Anticommutation bounds for the XYZ model on a ring of 7 with third-neighbour bonds

With Pauli matrices X, Y, Z on 7 sites, H is the sum of
2XᵢXⱼ + 3YᵢYⱼ + 4ZᵢZⱼ on i–j = 1–2, 1–4, 1–5, 1–7, 2–3, 2–5, 2–6, 3–4, 3–6, 3–7, 4–5, 4–7, 5–6, 6–7
Bound its lowest eigenvalue E₀.

Bounds, including those on the stars' eigenvalues, are rounded outwards (lower ones down, upper ones up). Percentages come from the printed bounds.

The 42 terms alone give E₀ ≥ −14×2 − 14×3 − 14×4 = −126. If strings P anticommute in pairs, (Σ cP)² = Σ c². Split H into such groups, and add up their minima:
  2X₁X₂ + 3Y₁Y₅ + 4Z₂Z₅ ≥ −√29
  3Y₁Y₂ + 4Z₁Z₄ + 2X₁X₅ ≥ −√29
  4Z₁Z₂ + 3Y₂Y₃ + 2X₂X₆ ≥ −√29
  2X₁X₄ + 3Y₁Y₇ + 4Z₄Z₇ ≥ −√29
  3Y₁Y₄ + 4Z₃Z₄ + 2X₄X₇ ≥ −√29
  4Z₁Z₅ + 2X₂X₅ + 3Y₄Y₅ ≥ −√29
  2X₁X₇ + 4Z₃Z₇ + 3Y₆Y₇ ≥ −√29
  4Z₁Z₇ + 3Y₃Y₇ + 2X₆X₇ ≥ −√29
  2X₂X₃ + 4Z₂Z₆ + 3Y₃Y₆ ≥ −√29
  4Z₂Z₃ + 3Y₃Y₄ + 2X₃X₇ ≥ −√29
  3Y₂Y₅ + 2X₄X₅ + 4Z₅Z₆ ≥ −√29
  3Y₂Y₆ + 4Z₃Z₆ + 2X₅X₆ ≥ −√29
  2X₃X₄ + 4Z₄Z₅ + 3Y₄Y₇ ≥ −√29
  2X₃X₆ + 3Y₅Y₆ + 4Z₆Z₇ ≥ −√29
So E₀ ≥ −14×√29 ≥ −75.393.

Or split H into stars, each with half of each of one site's bonds. Their lowest eigenvalues are at least −9.863 for {1…7}, so E₀ ≥ −69.041.

From above, take a stabilizer state with Z₁Z₂ = Z₁Z₇ = Z₂Z₃ = Z₂Z₆ = X₄X₅ = Y₄Y₅ = −1. Then Z₃Z₇ = Z₁Z₂·Z₁Z₇·Z₂Z₃ = −1, Z₄Z₅ = −X₄X₅·Y₄Y₅ = −1, Z₆Z₇ = Z₁Z₂·Z₁Z₇·Z₂Z₆ = −1 and Z₃Z₆ = Z₂Z₃·Z₂Z₆ = +1 (frustrated). The other 32 terms average 0, as each anticommutes with one of these (X₁X₂ with Z₁Z₇, Y₁Y₂ with Z₁Z₇, X₁X₄ with Z₁Z₂, Y₁Y₄ with Z₁Z₂, Z₁Z₄ with X₄X₅, X₁X₅ with Z₁Z₂, Y₁Y₅ with Z₁Z₂, Z₁Z₅ with X₄X₅, …). So E₀ ≤ −7×4 − 3 − 2 + 4 = −29.

Diagonalization certifies −40.86986 ≤ E₀ ≤ −40.86985. Relative to that upper bound, the groups are 84% off, the stars 69% and the stabilizer state 29%. A moment bound minimizes ⟨H⟩ requiring only ⟨O†O⟩ ≥ 0, for O in the span of 1 and:
  the 21 single Paulis (9 moments after symmetry): E₀ ≥ −70.780, 73% off
  the 42 terms, knowing only which anticommute (Lovász): E₀ ≥ −75.393, 84% off
  the terms, with their true products (45 moments): E₀ ≥ −46.501, 14% off
  + all strings on a site or bond (75 moments, 0.1 s): E₀ ≥ −45.057, 10% off
  + products of touching terms (123 moments, 3 s): E₀ ≥ −40.911, 0.10% off
  + products of any two terms (180 moments, 48 s): E₀ ≥ −40.8699, <0.001% off

Uncertified means of each type of term:
term | Lovász | last relaxation | a ground state
XX | −0.371 | −0.283 | −0.283
YY | −0.557 | −0.314 | −0.314
ZZ | −0.743 | −0.352 | −0.353